Saturation field of competing exchange on the square-kagome lattice with centred triangles, J = (0.6, −1, 0.4, 1)

Spins 1/2 sit on the infinite square-kagome lattice with centred triangles. Its 2D cell has ten sites (A1, A2, B1 to B4, C1 to C4), and B3(0,−1) is B3 shifted by (0,−1) cells. Each cell's 24 bonds form four symmetry classes:
class 1, J₁ = 0.6: A1–B1, A1–B2, A1–B3(0,−1), A1–B4(0,−1), A2–B1(1,0), A2–B2, A2–B3, A2–B4(1,0) (making a connected net)
class 2, J₂ = −1: B1–B2, B1–B4, B2–B3, B3–B4 (making squares)
class 3, J₃ = 0.4: A1–C1, A1–C2(0,−1), A2–C3(1,0), A2–C4 (spokes, making three-site paths)
class 4, J₄ = 1: B1–C1, B1–C3, B2–C1, B2–C4, B3–C2, B3–C4, B4–C2, B4–C3 (spokes, making octagons)
H = Σ J Sᵢ·Sⱼ − h Σ Sᶻᵢ counts each bond once, with ħ = 1. Bound h*, the least h at which the fully polarized state is a ground state.

Bounds are rounded outwards (lower ones down, upper ones up). Gaps come from the printed bounds.

Let p₁, p₂, p₃, p₄ average the singlet projector Π = 1/4 − S·S by class, and n average ν = 1/2 − Sᶻ. A cell's energy exceeds the polarized state's by −4.8 p₁ + 4p₂ − 1.6 p₃ − 8p₄ + 10hn. Since 0 ≤ Πᵢⱼ ≤ νᵢ + νⱼ, and the antiferromagnetic couplings sum to 3.2 at A1, 3.2 at B1 and 2.4 at C1, h* ≤ 3.2.

Give a magnon, or one flipped spin, the amplitudes u = −2, −2, 2, 2, 2, 2, −1, −1, −1, −1 on A1, A2, B1, B2, B3, B4, C1, C2, C3, C4 in every cell. A bond's Π is then (Δu)²/2, and by class Σ(Δu)² is 8 × 4² = 128, 0, 4 × 1² = 4 and 8 × 3² = 72. So h* ≥ (0.6 × 128 + 0.4 × 4 + 72)/(2 × 28) = 94/35 > 2.685.

This optimized state lies below the polarized one for h under its entry, by interval arithmetic.
state | h* ≥
one magnon, with Bloch phases (0°, 0°) per cell | 2.689
A search for compact bound states of two, three or four magnons found none that beats one magnon.

Spread the coefficients of −4.8 p₁ + 4p₂ − 1.6 p₃ − 8p₄ + 10hn over a cluster to make an operator W, perhaps with added terms whose weights cancel over equivalent places. If W ≥ 0, then summing its symmetry copies shows that no state lies below the polarized one, so h* ≤ h. Here is one of 12 clusters tried with tuned weights, the best trade-off of bound and simplicity in its size range:
I, a class-2 bond with four of its eight neighbours: B1, B2, C3, C4, A2, A2(−1,0)
The table has the best h at which a search by Newton's method certified each, to 0.001, with the number of free weights in brackets.
cluster | sites | equal weights | tuned weights | added pair terms | added three-site terms | gap relative to 2.689 | seconds
I | 6 | 2.690 | none free | none free | none free | 0.037% | 0.2

At h = 2.7, number the sites of I from 1 to 6 and share out these weights evenly:
Π, class 1, total −4.8: −4.8 over 1–6, 2–5
Π, class 2, total 4: 4 over 1–2
Π, class 3, total −1.6: −1.6 over 3–6, 4–5
Π, class 4, total −8: −8 over 1–3, 2–4
ν, A sites, total 5.4: 5.4 over 5, 6
ν, B sites, total 10.8: 10.8 over 1, 2
ν, C sites, total 10.8: 10.8 over 3, 4
With 1 to 6 flipped spins, W's lowest levels are 0.016, 0.66, 3.6, 7.0, 17, 27. Interval Cholesky factorization proves W ≥ 0.016 outside the polarized state, where it vanishes, so h* ≤ 2.7. The table's 2.690 comes from a separate certificate at that h, with equal weights.

The best upper bound is the table's entry for I with equal weights, whose certificate isn't printed. So 2.689 ≤ h* ≤ 2.690. The two sides are only 0.001 apart.